Energy bounds for the spin-½ Heisenberg chain with bonds from the substitution A → AAB, B → BBA

An infinite chain has spins Sₙ of length ½ (ħ = 1). A bond of type A adds Sₙ·Sₙ₊₁ to H, and one of type B adds 0.75 Sₙ·Sₙ₊₁. The letters are those of the infinite word that A → AAB, B → BBA generates. Bound the ground-state energy per site, e.

Bounds are rounded outwards (lower ones down, upper ones up). Gaps come from the printed bounds.

The word begins AABAABBBAAABAABBBABBABBA. The letter counts transform by [[2, 1], [1, 2]], with leading eigenvalue 3, so A and B have frequencies 1/2 and 1/2. Counting longer words in the substituted ones gives theirs likewise. Share each term equally among the windows of three spins that hold it. H is the sum of the windows' operators, so e is at least the mean of their lowest levels.

bonds | frequency | operator | lowest level
AA | 1/4 | 0.5 S₁·S₂ + 0.5 S₂·S₃ | −0.5
AB | 1/4 | 0.5 S₁·S₂ + 0.375 S₂·S₃ | −(7 + 2√13)/32 ≈ −0.4441
BA | 1/4 | 0.375 S₁·S₂ + 0.5 S₂·S₃ | −(7 + 2√13)/32 ≈ −0.4441
BB | 1/4 | 0.375 S₁·S₂ + 0.375 S₂·S₃ | −0.375

So e ≥ −0.4408.

From above, cut the chain into blocks in symmetrized ground states, so that cut bonds average to zero. For example, open blocks have ground energies −0.750 for A, −0.563 for B, −1.616 for AAA, −1.448 for AAB, −1.563 for ABA, −1.385 for ABB, −1.286 for BAB and −1.212 for BBB. Optimized cuts give e ≤ −0.328 for blocks of up to 2 spins, −0.358 for 4, −0.367 for 6, −0.374 for 8, −0.377 for 10, −0.379 for 12 and −0.381 for 14. With up to six, the main blocks are AABAA (22% of the spins), BBAAA (11%) and ABBAB (9%). After 6 substitutions A and B become blocks of 729 and 729 spins that tile the chain with the frequencies of A and B. On them, matrix-product states of bond dimension 16 have energies of at most −284.10 and −284.14, so the mean energy over the mean length gives e ≤ −0.389.

In the optimized lower bounds below, each window may pass to the next any operator on their common spins, which can beat the shares printed above. A gap is the distance to −0.389, as a fraction of |e| ≈ 0.389.

spins | words | equal shares | gap | optimized | gap | time
3 | 4 | −0.4408 | 13% | −0.4408 | 13% | 0.09 s
4 | 8 | −0.473 | 22% | −0.440 | 13% | 0.3 s
5 | 12 | −0.425 | 9.3% | −0.411 | 5.7% | 0.7 s
6 | 16 | −0.438 | 13% | −0.410 | 5.4% | 2 s
7 | 20 | −0.417 | 7.2% | −0.401 | 3.1% | 4 s

Hence −0.401 ≤ e ≤ −0.389. The lower bound comes from the optimized windows of seven spins in this table, by a separate certificate that is not printed.